The lowest band of an electron near a hard edge in a reversing magnetic field

H = −∂²/∂x² + (−i∂/∂y − A(x))² acts in the continuum half-plane, with ψ = 0 at x = 0. The field B = A′ is −1 for 0 < x < 0.5, 0.5 for 0.5 < x < 1.5 and 1 for x > 1.5, and A(0) = 0. Enclose E, the bottom of the spectrum.

Bounds are rounded outwards (lower ones down, upper ones up), and the least values of G and the parabolas' minima are rounded down. Gaps come from the printed numbers.

Here A = −x, ½x − 0.75 and x − 1.5 in turn. For ψ = e^(iky)f(x), the potential for f is (A − k)², with lowest level E(k). The commutator of the two velocities gives H ≥ B ≥ −1. Keeping some kinetic energy, H ≥ −0.36∂²/∂x² + 0.8B, a potential with steps −0.8, 0.4 and 0.8 whose spectrum starts above 0.787.

From above, take f = 4x − x² on 0 < x < 4, and 0 elsewhere.
x | ∫f² | ∫f′² | ∫Af² | ∫A²f²
0 to 0.5 | 263/480 | 37/6 | −389/1920 | 1079/13440
0.5 to 1.5 | 2123/240 | 13/3 | −1667/960 | 3341/6720
1.5 to 4 | 2375/96 | 65/6 | 8125/384 | 68125/2688
The best k is ⟨A⟩ ≈ 0.5631, with energy 0.6250 + 0.7594 − 0.3171, so E ≤ 1.068.

At k = 0.6, for any continuous F, expanding ∫(f′ + Ff)² ≥ 0 bounds E(k) by the least of G = F′ − F² + (A − 0.6)².
x | F | G | least
0 to 0.25 | −2 + 4.4x | 0.76 + 18.8x − 18.36x² | 0.760
0.25 to 0.5 | −1.11 + 0.84x | −0.0321 + 3.0648x + 0.2944x² | 0.752
0.5 to 0.75 | −0.79 + 0.2x | 1.3984 − 1.034x + 0.21x² | 0.741
0.75 to 1 | −0.91 + 0.36x | 1.3544 − 0.6948x + 0.1204x² | 0.780
1 to 1.25 | −0.99 + 0.44x | 1.2824 − 0.4788x + 0.0564x² | 0.772
1.25 to 1.5 | −1.09 + 0.52x | 1.1544 − 0.2164x − 0.0204x² | 0.783
1.5 to 1.75 | −1.27 + 0.64x | 3.4371 − 2.5744x + 0.5904x² | 0.740
1.75 to 2 | −1.48 + 0.76x | 2.9796 − 1.9504x + 0.4224x² | 0.768
2 to 2.25 | −1.56 + 0.8x | 2.7764 − 1.704x + 0.36x² | 0.764
2.25 to 2.5 | −1.56 + 0.8x | 2.7764 − 1.704x + 0.36x² | 0.760
2.5 to 2.75 | −1.56 + 0.8x | 2.7764 − 1.704x + 0.36x² | 0.766
2.75 to 3 | −1.45 + 0.76x | 3.0675 − 1.996x + 0.4224x² | 0.772
3 to 3.25 | −1.09 + 0.64x | 3.8619 − 2.8048x + 0.5904x² | 0.761
3.25 to 3.5 | −0.31 + 0.4x | 4.7139 − 3.952x + 0.84x² | 0.742
above 3.5 | −2.41 + x | −0.3981 + 0.62x | 1.771
So E(0.6) ≥ 0.740, against an uncertified estimate of 0.950. That is weaker than the commutator bound.

Outside −3 ≤ k ≤ 2.5, |A − k| ≥ 2.5 for 0 ≤ x ≤ 1.5. Any zero of A − k then has 2.5 magnetic lengths of uniform field on each side. Cut out with Neumann ends, that oscillator starts above 0.98|B|, and the potential is higher everywhere else, so E(k) ≥ 0.98. In between, E(k) − k² is a minimum of functions linear in k, so it's concave and lies above its chords. Fine step potentials bound E(k) at each node:
k | E(k) ≥ | parabola below E back to the last node (rounded) | its minimum
−3 | 9.723 | – | –
0 | 1.070 | k² + 0.1157k + 1.0700 | 1.066 at −0.06
0.4 | 0.960 | k² − 0.6750k + 1.0700 | 0.956 at 0.34
0.53 | 0.950 | k² − 1.0069k + 1.2028 | 0.949 at 0.50
0.6 | 0.949 | k² − 1.1443k + 1.2756 | 0.948 at 0.572
0.69 | 0.950 | k² − 1.2789k + 1.3563 | 0.947 at 0.639
0.8 | 0.954 | k² − 1.4536k + 1.4769 | 0.948 at 0.73
1 | 0.966 | k² − 1.7400k + 1.7060 | 0.949 at 0.87
1.3 | 0.983 | k² − 2.2433k + 2.2093 | 0.951 at 1.12
1.7 | 0.995 | k² − 2.9700k + 3.1540 | 0.948 at 1.49
2.1 | 0.999 | k² − 3.7900k + 4.5480 | 0.956 at 1.90
2.5 | 0.999 | k² − 4.6000k + 6.2490 | 0.959 at 2.30
The weakest stretch, 0.6 to 0.69, gives E ≥ 0.947.

Finite elements at k = 0.613 give E ≤ 0.94953. Adding nodes where the bound is weakest, with each E(k) bounded to five places:
nodes | weakest k | lower | gap/max abs(B) | seconds
2 | 0.54 | −2.9 | 3.8 | 0.5
4 | 1.74 | 0.42 | 0.53 | 0.8
7 | 1.33 | 0.858 | 0.092 | 1
11 | 0.53 | 0.9441 | 0.0054 | 2
16 | 0.66 | 0.94933 | 2.0e-4 | 3
18 | 0.63 | 0.94942 | 1.1e-4 | 3
With 18 nodes, the parabolas stay above the unrounded upper bound outside [0.53, 0.64] and [1.3, 1.7], so any minimizing k lies there.

At k = 0.613, ⟨x⟩ ≈ 2.07, ⟨(A − k)²⟩ ≈ 0.407 and E″ ≈ 0.38, and the regions hold 0.00805, 0.20829 and 0.78366 of the state (uncertified). The band dips at least 0.050 below the bulk Landau level 1.